Casimir bounds for Fe₁₄ as a triangulated polyhedron with 14 vertices

All 14 sites are Fe³⁺ (s = 5/2). H = Σ J Sᵢ·Sⱼ over 36 bonds (model values, cm⁻¹):
J = 20 on 1–2, 1–5, 2–4, 2–6, 3–7, 4–5, 5–6, 8–9, 8–10, 8–13, 9–12, 10–12, 11–14, 12–13
J = 10 on 1–4, 1–6, 2–3, 2–7, 3–4, 3–8, 3–10, 4–10, 4–11, 5–11, 5–14, 6–7, 6–13, 6–14, 7–8, 7–13, 9–10, 9–13, 10–11, 11–12, 12–14, 13–14
Bound E₀, the lowest of its 7.8×10¹⁰ energies, by splitting H into solvable pieces.

Bounds are rounded outwards (lower ones down, upper ones up). Gaps, the slack and its shares come from the printed numbers.

If H is a sum of pieces, E₀ is at least the sum of their lowest eigenvalues. S(A) sums the spins on the sites A, so S(A)² = Σ s(s+1) + 2Σ Sᵢ·Sⱼ. Two such spins of sizes a and b, coupled to c (written a ⊗ b → c), have S(A)·S(B) = [c(c+1) − a(a+1) − b(b+1)]/2. Images are under the 8 symmetries generated by (1 9)(2 8)(4 10)(5 12)(6 13), (2 5)(3 11)(7 14)(8 12) and (3 7)(4 6)(10 13)(11 14).

Minimizing each bond, E₀ ≥ −14×20×(5/2)×(5/2 + 1) − 22×10×(5/2)×(5/2 + 1) = −4375. That would need S₄·S(1,2,3,5,10,11) = −6×8.75 = −52.5, below its minimum −40.

A star is a site with some of its neighbours. A linear program shares the couplings among stars:
  10 S₃·S(2,4,7,8,10) ≥ −10×(5/2)×(25/2 + 1) = −337.5; likewise S₇·S(2,3,6,8,13), S₁₁·S(4,5,10,12,14) and S₁₄·S(5,6,11,12,13)
  5 S₁·S(2,4,5,6) ≥ −5×(5/2)×(10 + 1) = −137.5; likewise S₉·S(8,10,12,13)
  5 S₄·S(1,2,5,10) ≥ −5×(5/2)×(10 + 1) = −137.5; likewise S₆·S(1,2,5,13), S₁₀·S(4,8,9,12) and S₁₃·S(6,8,9,12)
  15 S₂·S(1,4,6) ≥ −15×(5/2)×(15/2 + 1) = −318.75; likewise S₅·S(1,4,6), S₈·S(9,10,13) and S₁₂·S(9,10,13)
Pairs in several pieces get their full J: 15 + 5 = 20 on 1–2, 2–4; 2×5 = 10 on 1–4, 4–10; 2×10 = 20 on 3–7 (and pairs equivalent by symmetry). So E₀ ≥ −4×337.5 − 2×137.5 − 4×137.5 − 4×318.75 = −3450. No weights do better: ⟨Sᵢ·Sⱼ⟩ = −7.5 on 1–2, 4–10; −6.25 on 1–4, 2–3, 3–4; −6.875 on 2–4; −8.75 on 3–7 (and images) obeys all such inequalities at this energy. But it makes S(2,3,7)² = 26.25 + 2×(−2×6.25 − 8.75) = −16.25, below its minimum 0.75.

Adding triangles:
  10 S₂·S(1,4,6) ≥ −10×(5/2)×(15/2 + 1) = −212.5; likewise S₅·S(1,4,6), S₈·S(9,10,13) and S₁₂·S(9,10,13)
  2.5 S(1,2,4)² ≥ 2.5×(1/2)×(3/2) = 1.875 [8 images]
  2.5 S(2,3,4)² ≥ 2.5×(1/2)×(3/2) = 1.875 [8 images]
  2.5 S(2,3,7)² ≥ 2.5×(1/2)×(3/2) = 1.875; likewise S(3,7,8)², S(5,11,14)² and S(11,12,14)²
  2.5 S(3,4,10)² ≥ 2.5×(1/2)×(3/2) = 1.875; likewise S(4,10,11)², S(6,7,13)² and S(6,13,14)²
  10 S₃·S₇ ≥ −10×(5/2)×(5/2 + 1) = −87.5; likewise S₁₁·S₁₄
Pairs in several pieces get their full J: 10 + 2×5 = 20 on 1–2, 2–4, 3–7; 2×5 = 10 on 1–4, 2–3, 3–4, 4–10 (and pairs equivalent by symmetry). Subtract the squares' s(s+1) terms, 180×8.75 = 1575. So E₀ ≥ −4×212.5 + 8×1.875 + 8×1.875 + 4×1.875 + 4×1.875 − 2×87.5 − 1575 = −2555. Bicliques such as S(2,5)·S(1,4,6) gain nothing.

Any state's mean energy bounds E₀ from above. A collinear state with 2, 3, 5, 9, 10, 11, 13 down frustrates 1–4, 1–6, 2–3, 3–10, 5–11, 6–7, 6–14, 7–8, 9–10, 9–13, 10–11, 12–14 and gives −14×125 − 10×62.5 + 12×62.5 = −1625. In a coupled state Sᵢ acts as gᵢS(A) (projection theorem), with g = 1 at first. Joining A to B adds the energy K times the product S(A)·S(B), where K = Σ J gᵢgⱼ over the bonds between them:
  Align S(1,4,6) to 15/2: g = 1/3, inner bonds 2×10×6.25 = 125.
  Align S(2,5) to 5: g = 1/2.
  Align S(8,12) to 5: g = 1/2.
  Align S(9,10,13) to 15/2: g = 1/3, inner bonds 2×10×6.25 = 125.
  S₁₁ with S₁₄, 5/2 ⊗ 5/2 → 0: product (0 − 8.75 − 8.75)/2 = −8.75, K = 20, energy −175.
  S₃ with S₇, 5/2 ⊗ 5/2 → 0: product (0 − 8.75 − 8.75)/2 = −8.75, K = 20, energy −175.
  S(8,12) with S(9,10,13), 5 ⊗ 15/2 → 5/2: product (8.75 − 30 − 63.75)/2 = −42.5, K = 6×20×(1/3)×(1/2) = 20, energy −850; g scales by (30 − 42.5)/8.75 = −10/7 and 17/7.
  S(2,5) with S(8,9,10,12,13), 5 ⊗ 5/2 → 15/2: product (63.75 − 30 − 8.75)/2 = 12.5, K = 0, energy 0; g scales by (30 + 12.5)/63.75 = 2/3 and 1/3.
  S(1,4,6) with S(2,5,8,9,10,12,13), 15/2 ⊗ 15/2 → 0: product (0 − 63.75 − 63.75)/2 = −63.75, K = 6×20×(1/3)×(1/3) + 2×10×(17/63)×(1/3) = 2860/189, energy −60775/63.
So E₀ ≤ 2×125 − 2×175 − 850 − 60775/63 < −1914.6, with S = 0.

method | certified E₀ | relative gap to −1993.9
36 bonds | ≥ −4375.0 | 119%
+ 458 stars | ≥ −3450.0 | 73%
+ 24 triangles | ≥ −2555.0 | 28%
+ 42 bicliques | ≥ −2555.0 | 28%
+ mixtures of S(A)², S(B)², S(A)·S(B) on pairs, ≤ 6 connected sites, stars or bicliques (0.5 s) | ≥ −2079.8 | 4.3%
SDP, ⟨O†O⟩ ≥ 0 for O linear in the spins (21 moments, <0.1 s) | ≥ −2411.7 | 21%
SDP, O quadratic (649 moments, 1 s) | ≥ −2014.3 | 1.0%
collinear | ≤ −1625.0 | 19%
coupled | ≤ −1914.6 | 4.0%
matrix-product state (80 multiplets kept, S = 0, 4 s) | ≤ −1993.9 | 0

Uncertified ⟨Sᵢ·Sⱼ⟩, averaged over images, in the matrix-product state (coupled state in brackets): −7.29 (−7.08) on 1–2, 5.73 (6.25) on 1–4, −0.04 (0.00) on 2–3, −6.45 (−7.08) on 2–4, −2.30 (0.00) on 3–4, −8.10 (−8.75) on 3–7, −4.76 (−5.73) on 4–10. The last split's slack, −1993.9 + 2555 = 561.1, divides among its pieces by how far their means in that state (from unrounded correlations) exceed their minima:
piece | mean | minimum | share with images
2.5 S(1,2,4)² | 25.5 | 1.875 | 34%
2.5 S(2,3,4)² | 21.6 | 1.875 | 28%
2.5 S(2,3,7)² | 24.7 | 1.875 | 16%
2.5 S(3,4,10)² | 19 | 1.875 | 12%
10 S₂·S(1,4,6) | −202 | −212.5 | 7%
10 S₃·S₇ | −81.0 | −87.5 | 2%
Rounding makes the shares total 99%.